Lower bounds from smaller clusters, for charges (−1, −3, +1, +3) of masses (10, 10, 2, 1) in a plane

Four point charges move in a continuous plane, with H = Σ pᵢ²/2mᵢ + Σᵢ<ⱼ qᵢqⱼ/rᵢⱼ and ħ = 1. Particles 1 to 4 have charges −1, −3, +1, +3 and masses 10, 10, 2, 1. E is the bottom of the spectrum, at zero total momentum. Labels such as 13 name groups of particles. Bound E by splitting H.

Bounds are rounded outwards (lower ones down, upper ones up). Gaps, and percentages of them, come from the printed numbers.

If H is split into pieces, E is at least the sum of their ground energies. An attraction −g/r with kinetic energy νk²/2, where the momentum k is conjugate to the separation, has the ground energy −2g²/ν. An isolated pair has ν = 1/mᵢ + 1/mⱼ:
attracting pairs | g | ν | energy alone
13 | 1 | 0.6 | −10/3
14 | 3 | 1.1 | −16.36
23 | 3 | 0.6 | −30
24 | 9 | 1.1 | −147.3

Drop the repulsions (12, 34) and divide each particle's kinetic energy equally among its attractions. Rounded down, the pairs get ν₁₃ = ν₂₃ = 0.3; ν₁₄ = ν₂₄ = 0.55, so E ≥ −2[1/0.3 + 9/0.55 + 9/0.3 + 81/0.55] ≥ −393.94. Better, particle 1 gives all to 14; 2 gives all to 24; 3 gives 0.25 to 13 and 0.75 to 23; 4 gives 0.2 to 14 and 0.8 to 24. Then ν₁₃ = 0.125; ν₁₄ = 0.3; ν₂₃ = 0.375; ν₂₄ = 0.9, and E ≥ −2[1/0.125 + 9/0.3 + 9/0.375 + 81/0.9] = −304.00.

At zero total momentum p₁ can be eliminated, and any combination Σcₙpₙ with cⱼ − cᵢ = 1 (and c₁ = 0) is conjugate to the separation of i and j. A semidefinite program picks
k₁₃ = 0.3p₂ + p₃ + 0.27p₄, ν₁₃ = 0.1783
k₁₄ = 0.54p₂ + 0.4p₃ + p₄, ν₁₄ = 0.438
k₂₃ = −0.17p₂ + 0.83p₃ − 0.12p₄, ν₂₃ = 0.489
k₂₄ = −0.2p₂ − 0.09p₃ + 0.8p₄, ν₂₄ = 0.999
To three decimals, Σνk² is 0.198p₂² + 0.593p₃² + 1.097p₄² + 0.194p₂·p₃ + 0.202p₂·p₄ + 0.205p₃·p₄, and twice the kinetic energy is 0.2p₂² + 0.6p₃² + 1.1p₄² + 0.2p₂·p₃ + 0.2p₂·p₄ + 0.2p₃·p₄. Unrounded, the latter minus the former is positive semidefinite. So E ≥ −2[1/0.1783 + 9/0.438 + 9/0.489 + 81/0.999] ≥ −251.29.

A triple can also keep part of a repulsion. Each takes a positive part of the kinetic form, which fixes its three ν (rounded here, with their shares of the isolated values; the rest of each is spent in triples that lack that pair). Its energy is at least inf (hφ)/φ for its Hamiltonian h and any φ > 0 (Barta). Here log φ is a polynomial of 255 terms in compactified distances, and Bernstein expansions verify the infimum. With optimized shares:
134: potential −0.19/r₁₃ − 0.03/r₁₄ + 0.06/r₃₄, with ν₁₃ = 0.070784 (12%), ν₁₄ = 0.009189 (0.84%), ν₃₄ = 0.028965 (1.9%). Its pair 13 alone would have −1.020, and the triple is above −1.023.
234: potential −2.85/r₂₃ − 3.33/r₂₄ + 2.94/r₃₄, with ν₂₃ = 0.4189 (70%), ν₂₄ = 0.3935 (36%), ν₃₄ = 0.5514 (37%). Its pair 24 alone would have −56.36, and the triple is above −57.282.
123: potential −0.81/r₁₃ − 0.15/r₂₃ + 0.12/r₁₂, with ν₁₃ = 0.3033 (51%), ν₂₃ = 0.1368 (23%), ν₁₂ = 0.0387 (19%). Its pair 13 alone would have −4.326, and the triple is above −4.593.
124: potential −2.97/r₁₄ − 5.67/r₂₄ + 2.88/r₁₂, with ν₁₄ = 0.8028 (73%), ν₂₄ = 0.7064 (64%), ν₁₂ = 0.0948 (47%). Its pair 24 alone would have −91.02, and the triple is above −93.247.
So E ≥ −1.023 − 57.282 − 4.593 − 93.247 ≥ −156.15.

From above, 200 correlated Gaussians give E ≤ −151.61, in ball arithmetic. Relative to that energy:
pieces | E ≥ | gap | seconds
pairs, equal shares | −393.94 | 160% | –
pairs, tuned shares | −304.00 | 101% | –
pairs, mixed momenta | −251.29 | 66% | 0.04
triples | −156.15 | 3.0% | 210
Thus −156.15 ≤ E ≤ −151.61, from the row for triples. Triples close 95% of the gap that pairs leave.

The rest is uncertified. The triples' own trial energies add up to −155.13, so up to about 22% of their gap comes from bounding them, and the rest from the splitting. With the repulsions dropped, the best triples would give about −240. In the Gaussian state the repulsion is 17.9 (12) and 17.3 (34), or 35% of the pairs' gap of 99.68. Each triple's mean in that state exceeds its bound. The last column is the loss, relative to |E|, of the best splitting without that triple and its copies.
triple | mean | excess, over all copies | loss without it
134 | −0.665 | 0.358 | under 0.5%
234 | −55.389 | 1.893 | 18%
123 | −3.715 | 0.878 | under 0.5%
124 | −91.848 | 1.399 | 30%

The relaxations' optimal ⟨1/r⟩, beside the Gaussian state's:
pairs | coupling | pairs' optimum | triples' optimum | Gaussians
12 | +3 | dropped | 7.7 | 5.95
13 | −1 | 22.4 | 10 | 7.28
14 | −3 | 27.4 | 9.6 | 6.66
23 | −3 | 24.5 | 9.2 | 6.94
24 | −9 | 36.0 | 32 | 32.3
34 | +3 | dropped | 6.0 | 5.77